Sharing the kinetic energy among the terms of the potential r^(3/2) + r⁴ in two dimensions

In the continuum in two dimensions, H = −∇² + V(r) (ħ = 1, mass ½), with V(r) = r^(3/2) + r⁴. Bound the lowest level E for |m| = 1, |m| = 2 and |m| = 4 by splitting H into two one-term problems. Errors, in brackets, are relative to the kinetic energy.

Bounds are rounded outwards (lower ones down, upper ones up), and the scaled levels ε are rounded down. Errors come from the printed numbers.

Give each term a share x of T = −∇². The lowest level of a sum is at least the sum of the lowest levels, which by scaling are x^(3/7) ε for r^(3/2) and x^(2/3) ε for r⁴. Each ε is the level for coefficients of unit size. It depends on λ, where the centrifugal term is (λ² − ¼)/r². Validated node counts bound ε from below. The best shares make ⟨T⟩ equal in the pieces' own ground states. Next, λ²/r² can have its own shares y, so that a piece's kinetic part is proportional to x(−d²/dr² − 1/(4r²)) + yλ²/r², and its own λ is λ√(y/x). The best y make the pieces agree on ⟨1/r²⟩ too. Moments are uncertified, as is a piece's slack, which is its energy in the true state minus its lowest level. Errors are measured from the middle of the true level's interval.

For |m| = 1, λ = 1, and the true level has 6.41536 < E < 6.41537, ⟨T⟩ ≈ 3.86 and ⟨1/r²⟩ ≈ 1.82. With ε = 3.49335 and 5.39422, equal shares give 2.596 + 3.398, or E ≥ 5.99 (11%), and ⟨T⟩ ≈ 2.22 and 4.53. Shares 0.191 and 0.809 give 1.7184 + 4.6834, or E ≥ 6.401 (0.37%), with ⟨T⟩ ≈ 3.86 and 3.86, and ⟨1/r²⟩ ≈ 1.98 and 1.78. With both kinds of share:
term | x | y | own λ | ε | level | ⟨1/r²⟩ | share of slack
r^(3/2) | 0.16 | 0.227 | 1.1911 | 3.78575 | 1.72608 | 1.82 | 85%
r⁴ | 0.84 | 0.773 | 0.95929 | 5.2597 | 4.68253 | 1.82 | 15%
This sums to E ≥ 6.4086 (0.18%), so y removes 53% of the error. The radial function r exp(−½(r/b)²) has ⟨H⟩ ≈ 2/b² + 1.60836b^(3/2) + 6b⁴. At b = 0.717 that is 3.8904 + 0.9765 + 1.5857, so E ≤ 6.453 (0.98%). The radial function r exp(−½(r/b)^2.3) has ⟨H⟩ ≈ 2.5670868/b² + 1.34749b^(3/2) + 3.53996b⁴. At b = 0.815 that is 3.86478 + 0.99143 + 1.56181, so E ≤ 6.4181 (0.071%).

For |m| = 2, λ = 2, and the true level has 10.23683 < E < 10.23684, ⟨T⟩ ≈ 6.29 and ⟨1/r²⟩ ≈ 0.999. With ε = 4.98674 and 8.92808, equal shares give 3.705 + 5.624, or E ≥ 9.32 (15%), and ⟨T⟩ ≈ 3.18 and 7.50. Shares 0.151 and 0.849 give 2.2179 + 8.0050, or E ≥ 10.222 (0.24%), with ⟨T⟩ ≈ 6.30 and 6.29, and ⟨1/r²⟩ ≈ 1.07 and 0.987. With both kinds of share:
term | x | y | own λ | ε | level | ⟨1/r²⟩
r^(3/2) | 0.12 | 0.173 | 2.4014 | 5.5647 | 2.24288 | 0.998
r⁴ | 0.88 | 0.827 | 1.9388 | 8.70022 | 7.98948 | 0.999
This sums to E ≥ 10.2323 (0.072%), so y removes 69% of the error. The radial function r² exp(−½(r/b)^2.3) has ⟨H⟩ ≈ 4.01302/b² + 1.79125597b^(3/2) + 6.56231b⁴. At b = 0.798 that is 6.30181 + 1.27691 + 2.66114, so E ≤ 10.2399 (0.049%).

For |m| = 4, λ = 4, and the true level has 18.83543 < E < 18.83544, ⟨T⟩ ≈ 11.8 and ⟨1/r²⟩ ≈ 0.572. With ε = 7.78024 and 17.0776, equal shares give 5.78 + 10.76, or E ≥ 16.5 (20%), and ⟨T⟩ ≈ 4.95 and 14.3. Shares 0.109 and 0.891 give 3.0093 + 15.8129, or E ≥ 18.822 (0.11%), with ⟨T⟩ ≈ 11.8 and 11.8, and ⟨1/r²⟩ ≈ 0.599 and 0.569. With both kinds of share:
term | x | y | own λ | ε | level | ⟨1/r²⟩
r^(3/2) | 0.077 | 0.119 | 4.9727 | 9.07642 | 3.02480 | 0.573
r⁴ | 0.923 | 0.881 | 3.9079 | 16.6756 | 15.80821 | 0.572
This sums to E ≥ 18.8330 (0.021%), so y removes 82% of the error. The radial function r⁴ exp(−½(r/b)^2.4) has ⟨H⟩ ≈ 7.781485/b² + 2.37302b^(3/2) + 12.19089b⁴. At b = 0.811 that is 11.83098 + 1.73314 + 5.27374, so E ≤ 18.8379 (0.021%).